The double occupancy of C4 in tropone from energy bounds alone

Tropone, C₇H₆O, is the planar ring C(O)–CH–CH–CH–CH–CH–CH, numbered 1 to 7 in that order, with O8 on C1. The ring atoms lie on a circle in the yz plane, with z pointing from its centre to C1 and numbers increasing from +z towards +y, and outside bonds are radial. Its bonds, and their symmetric copies, are C1–C2 = 1.47, C2–C3 = 1.37, C3–C4 = 1.43, C4–C5 = 1.37, C1–O8 = 1.24 and C–H = 1.09 Å. Ĥ is the Coulomb Hamiltonian of 8 π electrons (48 more are frozen) in 8 orbitals: π₁² π₂² π₃² π₄² of Hartree–Fock (RHF) in cc-pVDZ, and the 4 virtual π combinations closest to the STO-3G space. Its rounded integrals define a finite-basis problem, not the continuum one. Energies are in mEh, with totals counted from E(RHF) = −343.411 Eh. The Fock levels are π₁ −544 (31% on C1), π₂ −470 (24% each on C4 and C5), π₃ −402 (27% each on C3 and C6), π₄ −313, π₅ 132 (23% each on C2 and C7), π₆ 164 (27% on C1), π₇ 397 (26% each on C4 and C5) and π₈ 412 (34% on C1). Percentages are uncertified weights of orbitals on atoms and, below, of vectors in excitations i → a of the RHF determinant (only the largest are listed).

ψ is the lowest of 900 ¹A₁ states (in C₂v), and A is the double occupancy of C4, n↑n↓ in its atomic π orbital, averaged over its C₂v images. Operators are projected on these states. Atomic orbitals are the valence STO-3G functions, projected on the active orbitals and Löwdin-orthogonalized. Enclose ⟨A⟩ in ψ from the concavity of the lowest energy of Ĥ + λA, using a sharp floor under the second level and these trial states, found anew at each λ in fixed orbitals: configuration interaction truncated by excitation rank. Bounds are rounded outwards. Widths are taken from the printed bounds; other table entries, intermediate steps and diagnostics use unrounded values.

As exceptions, the worked example's bounds on ⟨A⟩, its δ, each λ* and ratios quoted in the text come from the printed numbers. The Ritz bound U is rounded up, and Temple's L down.

The RHF value is 0.24. A's spectrum lies between A₋ = 0 and A₊ = 1. With ψ as a trial state, the lowest ¹A₁ level of Ĥ + λ(A − 0.24) obeys E₀(λ) ≤ E₀(0) + λ(⟨A⟩ − 0.24). So ⟨A⟩ is enclosed by a Ritz bound U ≥ E₀(0) and Temple's L = E − σ²/(β − E) ≤ E₀(±λ), where E and σ are a trial state's mean energy and spread. β is the second level (at λ = 0, 36% π₄ → π₆) rounded down, and is proved by an untimed Cholesky factorization after lifting the lowest state. λ is in mEh.

CISDTQ5 (819 functions) has U = −100.28. At λ = 200, L = −118.078 − 27.556²/(124 + 118.078) ≈ −121.22, so ⟨A⟩ ≥ 0.24 + (−121.22 + 100.28)/200 ≈ 0.135. At λ = −200, L = −89.052 − 17.653²/(162 + 89.052) ≈ −90.30, so ⟨A⟩ ≤ 0.24 + (−100.28 + 90.30)/200 ≈ 0.191.
λ | E | σ | β | L | ⟨A⟩
−1000 | −123.63 | 15.2 | 72 | −124.80 | ≤ 0.265
−500 | −86.46 | 12.1 | 157 | −87.07 | ≤ 0.214
−200 | −89.05 | 17.7 | 162 | −90.30 | ≤ 0.191
−100 | −93.79 | 20.1 | 157 | −95.40 | ≤ 0.192
−50 | −96.82 | 21.4 | 153 | −98.65 | ≤ 0.208
0 | −100.29 | 22.6 | 149 | −102.34 | –
50 | −104.16 | 23.9 | 143 | −106.47 | ≥ 0.116
100 | −108.43 | 25.1 | 138 | −110.99 | ≥ 0.132
200 | −118.08 | 27.6 | 124 | −121.22 | ≥ 0.135
500 | −154.74 | 34.2 | 76 | −159.82 | ≥ 0.120
1000 | −234.62 | 42.9 | −24 | −243.36 | ≥ 0.096

Summed over excited states, the uncertified curvature −E₀″(0) is χ = 2×0.0408²/401 (23% π₁ → π₆) + 2×0.0744²/431 (38% π₃ → π₅) + 2×0.0670²/581 (19% π₄² → π₆²) + 2×0.0760²/622 (12% π₂ π₄ → π₅²) + … ≈ 0.000165. If the uncertainty δ = U − L(0) = 2.06 and χ stayed constant, ±λ would give a width of 2δ/λ + χλ, which is least, 0.052, at λ* = √(4.12/0.000165) ≈ 160. Of the actual 0.056, rounding aside, about 60% comes from curvature, 36% from the errors of L and the rest from the error of U.

For each trial space, trying round λ in a range set by λ*, the excitation gap and A's spread, and with the width in units of 0.0737, the distance from RHF's 0.2398 to the uncertified true 0.1661:
trial | dimension | ms each | δ | λ* | best λ tried | lower | upper | width
RHF | 1 | <0.1 | 510 | 2500 | ±500 | A₋ | A₊ | 14
CISD | 81 | 0.6 | 50 | 780 | 1000, −500 | A₋ | 0.29 | 3.9
CISDT | 289 | 4 | 46 | 750 | 1000, −500 | A₋ | 0.28 | 3.8
CISDTQ | 611 | 31 | 2.7 | 180 | ±200 | 0.130 | 0.193 | 0.85
CISDTQ5 | 819 | 85 | 2.1 | 160 | ±200 | 0.135 | 0.191 | 0.76
CISDTQ56 | 891 | 100 | 0.035 | 21 | ±20 | 0.1625 | 0.1695 | 0.095

From CISDTQ5 to CISDTQ56, δ shrinks 60-fold and the width 8.0-fold. The RHF value, 0.23978, is first excluded by CISDTQ, and CISDTQ56 proves that correlation in this space lowers ⟨A⟩ by 0.0702 to 0.0773.